Three strictly correlated electrons in a dot of 12 squares

In the continuous plane, the density ρ is constant on unit squares, listed with their lowest corners: A (1,0) 0.5, B (2,0) 0.5, C (3,0) 0.5, D (0,1) 0.2, E (1,1) 0.2, F (2,1) 0.2, G (3,1) 0.2, H (4,1) 0.3, J (1,2) 0.1, K (2,2) 0.1, L (3,2) 0.1, M (2,3) 0.1. Pairs at distance d repel with w = 1/d. V is the least mean repulsion of any plan, a joint distribution of the 3 positions with density ρ.

Bounds on V are rounded outwards (lower ones down, upper ones up). Gaps come from the printed numbers.

With ∫rρ = (7.7, 3.5) and ∫r²ρ = 29.80, the mean d² of a pair is at most (29.80 − 71.54/3) ≈ 5.95, which would need a fixed centre of mass. As w is falling and convex in d², V ≥ 1.229.

A plan on cell centres becomes a continuous one, with the same distances, when all particles slide together across their cells. This one gives V ≤ 1.488:
probability | cells | d² | repulsion, rounded
0.2 | ACF | 4, 2, 2 | 0.50000 + 0.70711 + 0.70711 = 1.91422
0.1 | ACK | 4, 5, 5 | 0.50000 + 0.44721 + 0.44721 = 1.39442
0.1 | ACL | 4, 8, 4 | 0.50000 + 0.35355 + 0.50000 = 1.35355
0.1 | ACM | 4, 10, 10 | 0.50000 + 0.31623 + 0.31623 = 1.13246
0.2 | BDG | 5, 2, 9 | 0.44721 + 0.70711 + 0.33333 = 1.48765
0.2 | BEH | 2, 5, 9 | 0.70711 + 0.44721 + 0.33333 = 1.48765
0.1 | BHJ | 5, 5, 10 | 0.44721 + 0.44721 + 0.31623 = 1.21065

For a lower bound, take any plan and round each coordinate up or down at random, independently and without bias, to a mesh of spacing h. That adds a variance of h²/6 on average, so if w″ ≤ κ the repulsion rises by at most κh²/6 for each pair and axis, or κh² in all. Lowering 1/d to (3c² − d²)/(2c³) for d < c makes κ = 2/c³. Whatever the plan, each cell's weight goes equally to its corners, giving node occupations m. So for any potential u on the nodes, the rounded plan costs at least the mesh bound, Σmu + min(repulsion − Σu), minimized over all their configurations. For h = 1 and c = 2.3, with an optimal u rounded:
y = 0, x = 1, 2, 3, 4: m = 0.125, 0.25, 0.25, 0.125; u = 0.267, 0.438, 0.447, 0.299
y = 1, x = 0, 1, 2, 3, 4, 5: m = 0.05, 0.225, 0.35, 0.35, 0.25, 0.075; u = 0.044, 0.343, 0.553, 0.577, 0.384, 0.092
y = 2, x = 0, 1, 2, 3, 4, 5: m = 0.05, 0.125, 0.15, 0.15, 0.15, 0.075; u = 0.01, 0.267, 0.438, 0.447, 0.299, 0.058
y = 3, x = 1, 2, 3, 4: m = 0.025, 0.075, 0.075, 0.025; u = 0.084, 0.19, 0.223, 0.119
y = 4, x = 2, 3: m = 0.025, 0.025; u = 0, 0.01
Rounded down, Σmu is 1.1219 and the minimum is 0.1203, with particles at (1, 0), (3, 1) and (3, 2).

Finer meshes, with upper bounds from sliding plans across cells of side h (the best of which stands for V in gap/V), give
h | nodes | c | mesh bound | κh², rounded up | V ≥ | V ≤ | gap/V | time
1 | 22 | 2.3 | 1.242 | 0.165 | 1.077 | 1.488 | 29% | 0.03 s
1/2 | 67 | 2 | 1.329 | 0.063 | 1.266 | 1.419 | 11% | 0.08 s
1/3 | 136 | 1.9 | 1.350 | 0.033 | 1.317 | 1.403 | 6.2% | 0.3 s
1/4 | 229 | 1.8 | 1.365 | 0.022 | 1.343 | 1.399 | 4.0% | 1 s
1/6 | 487 | 1.7 | 1.3779 | 0.0114 | 1.3665 | 1.3949 | 2.0% | 14 s

Averages over the finest plan (uncertified):
one electron in | the others' centre | nearest neighbour
A, around (1.5, 0.5) | (3.1, 1.4) | 1.8
B, around (2.5, 0.5) | (2.6, 1.5) | 1.8
C, around (3.5, 0.5) | (2.1, 1.5) | 1.8
D, around (0.5, 1.5) | (3.2, 1.0) | 2.2
E, around (1.5, 1.5) | (3.4, 1.0) | 1.8
F, around (2.5, 1.5) | (2.7, 0.5) | 1.8
G, around (3.5, 1.5) | (1.7, 1.1) | 1.7
H, around (4.5, 1.5) | (1.9, 0.9) | 2.1
J, around (1.5, 2.5) | (2.8, 0.7) | 2.2
K, around (2.5, 2.5) | (2.5, 0.5) | 2.1
L, around (3.5, 2.5) | (2.4, 0.6) | 2.2
M, around (2.5, 3.5) | (2.6, 0.7) | 2.7